Which of P, Q, G, T1 and T2 are needed: 8 electrons in 6 orbitals of glycolic acid with its C3–O4 bond stretched to 2.00 Å

Glycolic acid (C₂H₄O₃, SMILES OCC(=O)O, with its heavy atoms numbered from the left), with its C3–O4 bond stretched from 1.20 to 2.00 Å. Its heavy atoms lie in the xy plane. Bond lengths in Å: C3–O5 1.33. We keep 8 electrons in 6 localized RHF/6-31G orbitals, and freeze the other 32. Filled in the mean field: 1 = s(O4), 2 = σ(C3–O4), 3 = p(O4), 4 = pz(O4). Empty: 5 = σ*(C3–O4), 6 = πz*(C3–O5).

H = Σ h_pq E_pq + ½ Σ (pq|rs)(E_pq E_rs − δ_qr E_ps), where E_pq = a_p†a_q + b_p†b_q, and a and b annihilate up and down electrons. Our bounds are for this finite model, defined by these rounded integrals, with h_pq = h_qp, (pq|rs) = (qp|rs) = (rs|pq) and all others zero. All energies are in millihartree.
h11 = −5377, h22 = −3478, h33 = −4663, h44 = −4665, h55 = −4363, h66 = −2283, h12 = −195, h13 = 3, h15 = 119, h23 = 1, h25 = 754, h46 = 285
(11|11) = 796, (11|22) = 392, (11|33) = 747, (11|44) = 748, (11|55) = 685, (11|66) = 248, (22|22) = 606, (22|33) = 384, (22|44) = 386, (22|55) = 473, (22|66) = 488, (33|33) = 760, (33|44) = 685, (33|55) = 634, (33|66) = 248, (44|44) = 761, (44|55) = 635, (44|66) = 254, (55|55) = 677, (55|66) = 332, (66|66) = 571
(12|12) = 26, (13|13) = 151, (14|14) = 151, (15|15) = 126, (16|16) = 3, (23|23) = 10, (24|24) = 11, (25|25) = 128, (26|26) = 59, (34|34) = 37, (35|35) = 32, (36|36) = 1, (45|45) = 32, (46|46) = 13, (56|56) = 15
(11|12) = 2, (11|15) = 16, (11|25) = −169, (11|46) = −68, (22|12) = 18, (22|15) = −61, (22|23) = −1, (22|25) = 87, (22|46) = 12, (33|12) = 13, (33|13) = −2, (33|15) = −10, (33|25) = −147, (33|46) = −59, (44|12) = 13, (44|13) = −1, (44|15) = −10, (44|25) = −146, (44|46) = −69, (55|12) = 16, (55|13) = −1, (55|15) = −29, (55|23) = −1, (55|25) = −109, (55|46) = −43, (66|12) = 1, (66|15) = −39, (66|23) = −1, (66|25) = 117, (66|46) = 32
(12|15) = −55, (12|25) = −8, (13|23) = 9, (13|35) = −9, (14|16) = −21, (14|24) = 10, (14|26) = 9, (14|34) = −1, (14|45) = −9, (14|56) = 3, (15|25) = −9, (15|35) = −1, (15|46) = −6, (16|24) = −1, (16|26) = −5, (16|56) = −2, (23|35) = −15, (24|26) = 11, (24|45) = −15, (24|56) = 7, (25|46) = 33, (26|45) = 2, (26|56) = 28, (34|36) = −5, (45|56) = −4

We want the energy E of the lowest singlet to within 5. In which order should the standard conditions be added, and which make others redundant? The variational 2-RDM (two-electron reduced density matrix) lower bound, or bootstrap, is a semidefinite program. Its unknowns are the one- and two-body moments (expectation values), and it minimizes ⟨H⟩ under conditions that the true state meets. The moments that it finds, the minimizer, need not be those of any state. They can be taken real, and averaged over spin rotations and the changes of orbitals' signs that leave H unchanged. They obey the sum rules ⟨N⟩ = 8, ⟨E_pq N⟩ = 8⟨E_pq⟩ and ⟨S²⟩ = 0, with ⟨b_p†a_q S₊⟩ = 0 since S₊ = Σ a_p†b_p annihilates a singlet. The usual conditions are ⟨O†O⟩ ≥ 0 for every O that removes two electrons (the P condition), adds two (Q) or moves one (G), and each splits into a singlet and a triplet block by the spin of O. We start with P alone. We leave aside doublet T2, which is by far the largest block. At each step we try several further conditions, and keep the cheapest that meets the target, or else the cheapest that gains at least three quarters as much as the best.

For orbital 1, say, α1 = a1†a1, β1 = b1†b1, α1′ = 1 − α1, n1 = E11, m1 = 2 − n1, S1 is its spin, and z1, s1 and d1 project on zero, single and double occupation. A configuration lists the number of electrons in each orbital. The upper bound comes from a truncated configuration-interaction (CI) trial state, here CI in the configurations 222200, 212111, 222101, 202220, 212210, 202202, 222020, 022220, 220220, 122111, 202121 and 112220, at −20897.826. Its main configurations, with their weights rounded down, are 222200 81.5%, 212111 7.9%, 222101 6.8%, 202220 1.1%, 212210 0.90%, 222020 0.34%. We build several such states with the help of full CI, which is affordable here, and pick one with a small error. Full CI also guides the search, by showing how much is left to gain. Numbers are computed in floating point unless they are called proved. Proved bounds are rounded outwards. Unproved energies and gains can be off by 1 in their last digit, as we round them so that they add up. Working uses the printed numbers, an expectation value given without working uses the unrounded moments, and a 0 may be a small number rounded.

Step 1. P alone gives −25386.895, which leaves a gap of 4489.069. We show a few of the moments, rounded, in units of 10⁻³. We mostly pick ones that differ a lot from the trial state's, or that a test below depends on.
moment | meaning | trial state | minimizer
m1 | holes in s(O4) | 9 | −1615
m1m2 | holes in s(O4) times holes in σ(C3–O4) | 1 | 12987
m1m3 | holes in s(O4) times holes in p(O4) | 0 | −3211
S1·S2 | spin correlation of s(O4) and σ(C3–O4) | −1 | −2242
E51 | an electron from s(O4) to σ*(C3–O4) | 10 | 1133
E52 | an electron from σ(C3–O4) to σ*(C3–O4) | −193 | 597
E51m3 | an electron from s(O4) to σ*(C3–O4), times holes in p(O4) | 0 | 2271
Against the trial state, the minimizer changes the terms of H that move no electrons by −3086.94. Among the others, it saves most on moving an electron from σ(C3–O4) to σ*(C3–O4) (−721.55), then an electron from s(O4) to σ*(C3–O4) (−581.89).

To find the numbered tests, we scan thousands of simple inequalities at the minimizer, and pick a few that it breaks, favouring short ones with a large estimated gain.

(1) This tests a diagonal element of G on s(O4), with u = α1′.
⟨u†u⟩ = ⟨α1′⟩ = −807, which is impossible. The trial state gives 4.3.

(2) This tests the amplitude for moving an electron from s(O4) to σ*(C3–O4) with the Q operators u = a1†b3† and v = b3†a5†.
⟨u†u⟩ = ⟨α1′β3′⟩ = −806, which is already impossible
⟨v†v⟩ = ⟨β3′α5′⟩ = ⟨β3′ − β3′α5⟩ = 993 − 236 = 757
⟨u†v⟩ = ⟨a5†a1β3′⟩ = 567
For O = 2u − v, ⟨O†O⟩ = 4(−806) + 757 − 4(567) = −4735, which is impossible. The trial state gives 0.

Erdahl's T1 condition is ⟨O†O + OO†⟩ ≥ 0 for any sum O of products of three annihilators. The three-body terms cancel. T2 is like T1, but for products of a creator followed by two annihilators. Doublet or quartet limits O to that spin.
A condition's cost is its number of Lagrange multipliers: one for an equation or inequality, and r(r + 1)/2 for each spin block with r rows, which makes 2034 for P, Q and G. Its least eigenvalue is that of its matrix at the current minimizer, in the moments' units, with a row for each distinct product of operators. Its gain is the rise in the bound when we add it and solve again.
condition | cost | least eigenvalue | gain
singlet Q | 231 | −2978 | 3698.195
triplet Q | 120 | −998 | 2448.310
singlet G | 666 | −11897 | 4400.549
triplet G | 666 | −5952 | 3485.938
doublet T1 | 2485 | −2981 | 2740.652
quartet T1 | 210 | −1000 | 2053.319
quartet T2 | 4095 | −5959 | 4067.726
We keep singlet Q, and the gap falls to 790.874.

Step 2.
moment | meaning | trial state | minimizer
d6 | πz*(C3–O5) doubly occupied | 3 | 15
m2n6 | holes in σ(C3–O4) times electrons in πz*(C3–O5) | 95 | 1620
m4n6 | holes in pz(O4) times electrons in πz*(C3–O5) | 151 | −3039
S1·S3 | spin correlation of s(O4) and p(O4) | 0 | 736
E51 | an electron from s(O4) to σ*(C3–O4) | 10 | 2
With K = n5 + n6 electrons excited, ⟨K(K − 1)⟩/⟨K⟩ would be 1 for double excitations alone. It is 0.75 in the trial state and 0.94 in the minimizer, whose excitations come in larger bunches.

(3) This tests a diagonal element of T2 on σ(C3–O4), pz(O4) and πz*(C3–O5), with u = b4†a2a6, writing (u,v) for ⟨u†v + vu†⟩.
(u,u) = ⟨α2β4′α6 + α2′β4α6′⟩ = ⟨α2′ − α2′β4′ − α2′α6 + β4′α6⟩ = 233 − 109 − 478 + (−665) = −1019, which is impossible. The trial state gives 16.8.

(4) This tests a diagonal element of T1 on σ(C3–O4) and πz*(C3–O5), with u = a2a6b6.
(u,u) = ⟨α2α6β6 + α2′α6′β6′⟩ = ⟨α2′ − α2′α6 − α2′β6 + α6β6⟩ = 233 − 478 − 332 + 15 = −562, which is impossible. The trial state gives 16.8.

condition | cost | least eigenvalue | gain
triplet Q | 120 | −663 | 360.059
singlet G | 666 | −2379 | 773.201
triplet G | 666 | −744 | 307.419
doublet T1 | 2485 | −750 | 736.794
quartet T1 | 210 | −997 | 324.507
quartet T2 | 4095 | −1259 | 676.365
We keep singlet G, and the gap falls to 17.673.

Step 3.
moment | meaning | trial state | minimizer
m4 | holes in pz(O4) | 157 | 216
n5 | electrons in σ*(C3–O4) | 137 | 200
m2n5 | holes in σ(C3–O4) times electrons in σ*(C3–O4) | 142 | 250
m2n6 | holes in σ(C3–O4) times electrons in πz*(C3–O5) | 95 | 161
E52 | an electron from σ(C3–O4) to σ*(C3–O4) | −193 | −222
⟨K(K − 1)⟩/⟨K⟩ is 1.07, against 0.75 in the trial state.

(5) This tests the spins and occupations of σ(C3–O4), σ*(C3–O4) and πz*(C3–O5) with the T1 operators u = a2a5b6 and v = b2a5a6.
(u,u) = ⟨α2α5β6 + α2′α5′β6′⟩ = ⟨α2′ − α2′α5 − α2′β6 + α5β6⟩ = 79 − 87 − 51 + 52 = −7, which is already impossible
(v,v) = ⟨β2α5α6 + β2′α5′α6′⟩ = ⟨β2′ − β2′α5 − β2′α6 + α5α6⟩ = 79 − 39 − 51 + 32 = 21
(u,v) = ⟨−a2†b6†b2a6⟩ = 21
For O = 2u − v, (O,O) = 4(−7) + 21 − 4(21) = −91, which is impossible. The trial state gives 6.5.

(6) An odd number of electrons in σ(C3–O4) and σ*(C3–O4) leaves a net spin. With Y = m2 − n5 + 1 and T = 2 S1 + S2 + S5, Y + 2Tz is odd, so its square is at least 1, and averaging over rotations gives 3Y² + 4T² ≥ 3.
⟨Y²⟩ = ⟨1 + 3 m2 − n5 + 2 z2 + 2 d5 − 2 m2n5⟩ = 1000 + 3(158) − 200 + 2(36) + 2(47) − 2(250) = 940
⟨T²⟩ = ⟨3 s1 + ¾ s2 + ¾ s5 + 4 S1·S2 + 4 S1·S5 + 2 S2·S5⟩ = 3(1) + ¾(85) + ¾(106) + 4(−1) + 4(−2) + 2(−72) = −9.75
⟨3Y² + 4T² − 3⟩ = 3(940) + 4(−9.75) − 3000 = −219, which is impossible. The trial state gives 149.

condition | cost | least eigenvalue | gain
triplet Q | 120 | −12 | 2.401
triplet G | 666 | −12 | 2.044
doublet T1 | 2485 | −29 | 8.585
quartet T1 | 210 | −11 | 1.378
quartet T2 | 4095 | −26 | 9.635
The last addition has cut the gain of quartet T1 from 324.507 to 1.378. We keep doublet T1, and the gap falls to 9.088.

Step 4. The unit is now 10⁻⁴.
moment | meaning | trial state | minimizer
n5 | electrons in σ*(C3–O4) | 1366 | 1791
z1 | s(O4) empty | 30 | 43
m3m4 | holes in p(O4) times holes in pz(O4) | 0 | −175
S4·S6 | spin correlation of pz(O4) and πz*(C3–O5) | −1042 | −1317
E52 | an electron from σ(C3–O4) to σ*(C3–O4) | −1926 | −2191
Against the trial state, the minimizer changes the terms of H that move no electrons by +22.93. Among the others, it saves most on moving an electron from σ(C3–O4) to σ*(C3–O4) (−18.07), then a pair from σ(C3–O4) to σ*(C3–O4) (−5.96).

(7) This tests the amplitude for moving an electron from s(O4) to σ(C3–O4) with the G operators u = b1†a1 and v = b2†a1.
⟨u†u⟩ = ⟨α1β1′⟩ = ⟨β1′ − α1′β1′⟩ = 46 − 43 = 3
⟨v†v⟩ = ⟨α1β2′⟩ = ⟨β2′ − α1′β2′⟩ = 752 − 6 = 746
⟨u†v⟩ = ⟨−b2†b1 + b2†b1α1′⟩ = −113 + 13 = −100
For O = 7u + v, ⟨O†O⟩ = 49(3) + 746 + 14(−100) = −507, which is impossible. The trial state gives 131.

(8) This tests the spins and occupations of p(O4) and pz(O4) with the Q operators u = a3†b4† and v = b3†a4†.
⟨u†u⟩ = ⟨α3′β4′⟩ = −19, which is already impossible
⟨v†v⟩ = ⟨β3′α4′⟩ = −19, which is already impossible
⟨u†v⟩ = ⟨−a3†b4†b3a4⟩ = −50
For O = u + v, ⟨O†O⟩ = −19 + (−19) + 2(−50) = −138, which is impossible. The trial state gives 0.

condition | cost | least eigenvalue | gain
triplet Q | 120 | −69 | 0.838
triplet G | 666 | −39 | 0.752
quartet T1 | 210 | −48 | 0.356
quartet T2 | 4095 | −86 | 1.681
We keep quartet T2, and the gap falls to 7.407.

In one more step we solve with 3 conditions, but the one that we would keep narrows the gap by only 2%. We stop without it.

The bound falls short of the target.

T2′ extends T2 by letting each of its two squares add its own single annihilators, on any of the same orbitals, to O.
We are left with singlet P, triplet P, singlet Q, singlet G, doublet T1 and quartet T2, which cost 7828 and leave 7.407. For comparison, P, Q and G leave 13.920, and all nine blocks leave 7.252. Adding all of T2′ to those, at a cost of 30201, would leave 3.541.

For the conditions that we kept, the Lagrange multipliers write H as a constant plus terms with nonnegative expectation values (a sum-of-squares certificate, too long to print). Rounding them and the trial state, checking in exact arithmetic and rounding the result outwards proves −20905.234 ≤ E ≤ −20897.826.
Evaluating the certificate in the trial state shows where the remaining gap is, rounded so as to add up: 0.378 in singlet P, 0.504 in singlet Q, 5.482 in singlet G, 0.411 in doublet T1 and 0.632 in quartet T2. The other condition has under 0.001. Full CI gives −20899.868, so 2.042 of the gap is the trial state's own error.